Casimir bounds for Fe₄ as an open chain of 4

All 4 sites are Fe³⁺ (s = 5/2). H = Σ J Sᵢ·Sⱼ over 3 bonds (model values, cm⁻¹):
J = 40 on 1–2
J = 30 on 2–3
J = 20 on 3–4
Bound E₀, the lowest of its 1296 energies, by splitting H into solvable pieces.

Bounds are rounded outwards (lower ones down, upper ones up). Gaps, the slack and its shares come from the printed numbers.

If H is a sum of pieces, E₀ is at least the sum of their lowest eigenvalues. S(A) sums the spins on the sites A, so S(A)² = Σ s(s+1) + 2Σ Sᵢ·Sⱼ. Two such spins of sizes a and b, coupled to c (written a ⊗ b → c), have S(A)·S(B) = [c(c+1) − a(a+1) − b(b+1)]/2.

Minimizing each bond, E₀ ≥ −40×(5/2)×(5/2 + 1) − 30×(5/2)×(5/2 + 1) − 20×(5/2)×(5/2 + 1) = −787.5. That would need S₂·S(1,3) = −2×8.75 = −17.5, below its minimum −15.

A star is a site with some of its neighbours. A linear program shares the couplings among stars:
  10 S₂·S(1,3) ≥ −10×(5/2)×(5 + 1) = −150
  20 S₃·S(2,4) ≥ −20×(5/2)×(5 + 1) = −300
  30 S₁·S₂ ≥ −30×(5/2)×(5/2 + 1) = −262.5
Pairs in several pieces get their full J: 30 + 10 = 40 on 1–2; 20 + 10 = 30 on 2–3. So E₀ ≥ −150 − 300 − 262.5 = −712.5.

Any state's mean energy bounds E₀ from above. A collinear state with 2, 4 down satisfies every bond and gives −250 − 187.5 − 125 = −562.5. In a coupled state Sᵢ acts as gᵢS(A) (projection theorem), with g = 1 at first. Joining A to B adds the energy K times the product S(A)·S(B), where K = Σ J gᵢgⱼ over the bonds between them:
  Align S(1,3) to 5: g = 1/2.
  Align S(2,4) to 5: g = 1/2.
  S(1,3) with S(2,4), 5 ⊗ 5 → 0: product (0 − 30 − 30)/2 = −30, K = 40×(1/2)×(1/2) + 30×(1/2)×(1/2) + 20×(1/2)×(1/2) = 22.5, energy −675.
So E₀ ≤ −675, with S = 0.

method | certified E₀ | relative gap to −682.87
3 bonds | ≥ −787.50 | 15%
+ 2 stars | ≥ −712.50 | 4.3%
+ mixtures of S(A)², S(B)², S(A)·S(B) (<0.1 s) | ≥ −712.50 | 4.3%
SDP, ⟨O†O⟩ ≥ 0 for O linear in the spins (6 moments, <0.1 s) | ≥ −787.51 | 15%
SDP, O quadratic (27 moments, <0.1 s) | ≥ −683.48 | 0.089%
collinear | ≤ −562.50 | 18%
coupled | ≤ −675.00 | 1.2%
diagonalization (blocks ≤ 24, <0.1 s) | −682.88 to −682.87 | 0

Uncertified ⟨Sᵢ·Sⱼ⟩ in the ground state (coupled state in brackets): −7.95 (−7.50) on 1–2, −6.87 (−7.50) on 2–3, −7.95 (−7.50) on 3–4. The last split's slack, −682.87 + 712.5 = 29.63, divides among its pieces by how far their means in that state (from unrounded correlations) exceed their minima:
piece | mean | minimum | share
30 S₁·S₂ | −238.5 | −262.5 | 81%
20 S₃·S(2,4) | −296.3 | −300 | 12%
10 S₂·S(1,3) | −148.1 | −150 | 6%
Rounding makes the shares total 99%.

Diagonalization finds S = 0 for the ground state. It puts other total spins, led by 1, above −670.28, so at least 12.59 cm⁻¹ higher.